Entropy of a four-state model with exclusions up to second neighbours on the square lattice

Each site of the infinite square lattice is in one of the states a, b, c, d. Horizontal, vertical and diagonal neighbours may not form the pair dd, in either order. All allowed configurations have weight 1. Bound κ = lim Z^(1/N), where Z sums these weights on a rectangle of N sites with free boundaries. The entropy per site is ln κ.

Bounds are rounded outwards (lower ones down, upper ones up), and the gaps between them come from the printed numbers.

Let λₙ and μₙ be the growth factors of Z per row on an open strip and on a cylinder, with rows of n sites. Building Z column by column instead uses a matrix S that is symmetric, because the weights are mirror symmetric. Rayleigh's principle for S, with half of a strip as trial vector, gives κ^(n−m) ≥ λₙ/λₘ for odd m < n, and tr Sⁿ gives κⁿ ≤ μₙ for even n (Calkin–Wilf).

Each growth factor is the top eigenvalue of a transfer matrix T. Rows equivalent under spatial symmetry, exchanging b with c or exchanging a with b form one class, as do those joined by a slash, which continue alike. Entry (i, j) sums the weights of all rows of class j that can follow one of class i. Rows that are forbidden, or that nothing can follow, are left out.

Strip of 1, on a, d: T = [3 1; 3 0], so λ₁ = (3 + √21)/2 ≈ 3.7913.
Strip of 2, on aa, ab, ad: T = [3 6 6; 3 6 6; 3 6 0] has the characteristic factor x² − 9x − 54, so λ₂ = (9 + 3√33)/2 ≈ 13.117. Closing it changes nothing, so μ₂ = λ₂.
Strip of 3, on aaa/aab/aba/abc, aad/abd, ada/adb/dad: T = [27 18 12; 27 9 0; 27 0 0] has the characteristic factor x³ − 36x² − 567x + 2916, so λ₃ ≈ 46.787.
Cylinder of 3, on aaa/aab/abc, aad/abd: T = [27 27; 27 0], so μ₃ = (27 + 27√5)/2 ≈ 43.687.
Strip of 4, on aaaa/aaab/aaba/aabb/aabc/abab/abac/abba/abbc/abca, aaad/aabd/abad/abbd/abcd, aada/aadb/abda/abdb/abdc, adad/adbd/daad/dabd: T = [81 54 54 27; 81 27 27 0; 81 27 0 0; 81 0 0 0] maps (51, 36, 31, 25) to (8424, 5940, 5103, 4131), so 5103/31 ≤ λ₄ ≤ 4131/25. Numerically, λ₄ ≈ 165.06.
Cylinder of 4, on aaaa/aaab/aabb/aabc/abab/abac, aaad/aabd/abad/abcd, adad/adbd: T = [81 108 18; 81 27 0; 81 0 0] has the characteristic factor x² − 162x + 729, so μ₄ = 81 + 54√2 ≈ 157.37.

Each eigenvalue lies between a Rayleigh quotient and the largest ratio (Tv)ᵢ/vᵢ of a positive vector (Collatz–Wielandt), and what follows uses those enclosures unrounded, or the exact values. The table takes the best m, and gives the least gap so far in ln κ over the entropy, Δ ≈ 1.26 per site. The time at n = 5 includes finding μ₅.
n | m | κ ≥ | κ ≤ | gap/Δ | time
2 | 1 | 3.4597 | 3.6218 | 3.6% | <0.01 s
3 | 1 | 3.5129 | – | 2.4% | <0.01 s
4 | 3 | 3.5279 | 3.5419 | 0.31% | <0.01 s
5 | 3 | 3.5347 | – | 0.16% | 0.02 s
6 | 5 | 3.5367 | 3.5383 | 0.036% | 0.07 s
7 | 5 | 3.53757 | – | 0.016% | 0.07 s
8 | 7 | 3.537826 | 3.538006 | 0.0040% | 1 s
9 | 7 | 3.537933 | – | 0.0016% | 1 s

Parity matters here: λ₃/λ₂ = 3.567 exceeds κ and μ₃^(1/3) = 3.522 is below κ. The trial vector may also weight the states a, b, c, d along each side of the strip: (3, 3, 3, 2) lifts √(λ₃/λ₁) from 3.51291 to 3.53744, and (3, 6, 0, 2) lifts √(λ₅/λ₃) from 3.534741 to 3.537960.

Altogether 3.537960 ≤ κ ≤ 3.538006, so 1.263550 ≤ ln κ ≤ 1.263564. With activities exp(∓0.02) for state d, μ₈ gives κ ≤ 3.531067 and κ ≤ 3.545010. By convexity, with κ ≥ 3.537960, its share ρ of the sites obeys 0.0975 ≤ ρ ≤ 0.0996.